Matching powers in a factorization for a sech-type well on the line

(a) A particle on the line has H = −d²/dx² + V with V = 6 sech²x + (1/4) sech⁴x − 7 sech⁶x − 3 sech⁸x − sech¹⁰x (ħ²/2m = 1). E₀ is its lowest energy. Choose the factorization so as to cancel as much of V as possible. Does it give E₀ exactly?
(b) As in (a), with V = 6 sech²x − (7/4) sech⁴x − 9 sech⁶x − 3 sech⁸x − sech¹⁰x.
(c) As in (a), with V = 4 sech²x − (15/4) sech⁴x − 11 sech⁶x − 3 sech⁸x − sech¹⁰x.

Bounds are rounded outwards (lower ones down, upper ones up). Gaps and percentages come from the rounded numbers as printed.

(a) The ground state has no node, so work among even states. Put y = sech²x ∈ (0, 1], so that y′ = −2y tanh x, tanh²x = 1 − y and V = 6y + y²/4 − 7y³ − 3y⁴ − y⁵.

For real W(x), integrating ‖ψ′ + Wψ‖² by parts gives H = A†A + U, with A = d/dx + W and U = V + W′ − W². As A†A ≥ 0, E₀ ≥ inf U, and a number lies under U if the difference can be written with no negative term. Take W = (k + by + ay²) tanh x, and cancel the coefficients in U of
  y⁵: a² − 1 = 0, take a = 1
  y⁴: −a² + 2ab − 3 = 2b − 4 = 0, so b = 2
  y³: −2ab + 2ak + b² + 5a − 7 = 2k − 2 = 0, so k = 1

With W = (1 + 2y + y²) tanh x,
  W′ = −3y + 2y² + 5y³ and W² = 1 + 3y + 2y² − 2y³ − 3y⁴ − y⁵
  U = y²/4 − 1
  U + 1 = y²/4 ≥ 0
so E₀ ≥ −1, though not with equality, as U isn't constant.

It pays to cancel less. For W = (58y/15) tanh x,
  W′ = 58y²/5 − 116y/15 and W² = 3364y²/225 − 3364y³/225
  U = −26y/15 − 2791y²/900 + 1789y³/225 − 3y⁴ − y⁵
  U + 11/12 = (y − 5/8)²[(1 − y)(31979/14400 + 21y/4 + y²) + 719/5760] + 31/73728 + 2831y/184320 ≥ 0
so E₀ ≥ −11/12 > −0.917.

Upper bound. The mean energy of any trial state is at least E₀. Take ψ = φ = (sech x)^(5/2), so that ψ′/φ = −(5/2) tanh x. Averaging over the normalized φ², ⟨yⁿ⁺¹⟩/⟨yⁿ⟩ = (2n + 5)/(2(n + 3)), so ⟨y⟩ = 5/6, ⟨y²⟩ = 35/48, ⟨y³⟩ = 21/32, ⟨y⁴⟩ = 77/128 and ⟨y⁵⟩ = 143/256. Then
  kinetic = ⟨25/4 − 25y/4⟩ = 25/4 − 125/24 = 25/24
  potential = ⟨6y + y²/4 − 7y³ − 3y⁴ − y⁵⟩ = 5 + 35/192 − 147/32 − 231/128 − 143/256 = −1363/768
and E₀ ≤ 25/24 − 1363/768 = −563/768 < −0.733.

So −0.917 ≤ E₀ ≤ −0.733, a gap of 23% of the binding energy. Numerically (uncertified) E₀ ≈ −0.8155. On the same scale the lower bounds −1.000 and −0.917 miss it by 23% and 12%, and the upper by 10%.

(b) Put y = sech²x ∈ (0, 1], so that y′ = −2y tanh x, tanh²x = 1 − y and V = 6y − 7y²/4 − 9y³ − 3y⁴ − y⁵.

Take W = (k + by + ay²) tanh x, and cancel the coefficients in U of
  y⁵: a² − 1 = 0, take a = 1
  y⁴: −a² + 2ab − 3 = 2b − 4 = 0, so b = 2
  y³: −2ab + 2ak + b² + 5a − 9 = 2k − 4 = 0, so k = 2

With W = (2 + 2y + y²) tanh x,
  W′ = −2y + 2y² + 5y³ and W² = 4 + 4y − 4y³ − 3y⁴ − y⁵
  U = y²/4 − 4
  U + 4 = y²/4 ≥ 0
so E₀ ≥ −4, though not with equality, as U isn't constant.

It pays to cancel less. For W = (11/10 + 19y/5) tanh x,
  W′ = 57y²/5 − 13y/2 and W² = 121/100 + 143y/20 + 152y²/25 − 361y³/25
  U = −121/100 − 153y/20 + 357y²/100 + 136y³/25 − 3y⁴ − y⁵
  U + 193/50 = (y − 2/3)²[(1 − y)(392/75 + 16y/3 + y²) + 591/7600] + (68479/205200)(y − 44/47)² ≥ 0
so E₀ ≥ −193/50 = −3.86.

Upper bound. Take ψ = φ = sech⁴x, so that ψ′/φ = −4 tanh x. Averaging over the normalized φ², ⟨yⁿ⁺¹⟩/⟨yⁿ⟩ = 2(n + 4)/(2n + 9), so ⟨y⟩ = 8/9, ⟨y²⟩ = 80/99, ⟨y³⟩ = 320/429, ⟨y⁴⟩ = 896/1287 and ⟨y⁵⟩ = 14336/21879. Then
  kinetic = ⟨16 − 16y⟩ = 16 − 128/9 = 16/9
  potential = ⟨6y − 7y²/4 − 9y³ − 3y⁴ − y⁵⟩ = 16/3 − 140/99 − 960/143 − 896/429 − 14336/21879 = −40388/7293
and E₀ ≤ 16/9 − 40388/7293 < −3.760.

So −3.860 ≤ E₀ ≤ −3.760, a gap of 2.6% of the binding energy. Numerically (uncertified) E₀ ≈ −3.7982. On the same scale the lower bounds −4.000 and −3.860 miss it by 5.3% and 1.6%, and the upper by 1.0%.

(c) Put y = sech²x ∈ (0, 1], so that y′ = −2y tanh x, tanh²x = 1 − y and V = 4y − 15y²/4 − 11y³ − 3y⁴ − y⁵.

Take W = (k + by + ay²) tanh x, and cancel the coefficients in U of
  y⁵: a² − 1 = 0, take a = 1
  y⁴: −a² + 2ab − 3 = 2b − 4 = 0, so b = 2
  y³: −2ab + 2ak + b² + 5a − 11 = 2k − 6 = 0, so k = 3

With W = (3 + 2y + y²) tanh x,
  W′ = −y + 2y² + 5y³ and W² = 9 + 3y − 2y² − 6y³ − 3y⁴ − y⁵
  U = y²/4 − 9
  U + 9 = y²/4 ≥ 0
so E₀ ≥ −9, though not with equality, as U isn't constant.

It pays to cancel less. For W = (13/6 + 15y/4) tanh x,
  W′ = 45y²/4 − 16y/3 and W² = 169/36 + 104y/9 − 35y²/16 − 225y³/16
  U = −169/36 − 116y/9 + 155y²/16 + 49y³/16 − 3y⁴ − y⁵
  U + 53/6 = (1 − y)[(y − 2/3)²(173/48 + 16y/3 + y²) + 4(y − 341/432)² + 2087/46656] ≥ 0
so E₀ ≥ −53/6 > −8.834.

Upper bound. Take ψ = φ = sech⁵x, so that ψ′/φ = −5 tanh x. Averaging over the normalized φ², ⟨yⁿ⁺¹⟩/⟨yⁿ⟩ = 2(n + 5)/(2n + 11), so ⟨y⟩ = 10/11, ⟨y²⟩ = 120/143, ⟨y³⟩ = 112/143, ⟨y⁴⟩ = 1792/2431 and ⟨y⁵⟩ = 32256/46189. Then
  kinetic = ⟨25 − 25y⟩ = 25 − 250/11 = 25/11
  potential = ⟨4y − 15y²/4 − 11y³ − 3y⁴ − y⁵⟩ = 40/11 − 450/143 − 112/13 − 5376/2431 − 32256/46189 = −509726/46189
and E₀ ≤ 25/11 − 509726/46189 < −8.762.

So −8.834 ≤ E₀ ≤ −8.762, a gap of 1.2% of the zero-point energy (5.96). Numerically (uncertified) E₀ ≈ −8.7892. On the same scale the lower bounds −9.000 and −8.834 miss it by 3.5% and 0.75%, and the upper by 0.46%.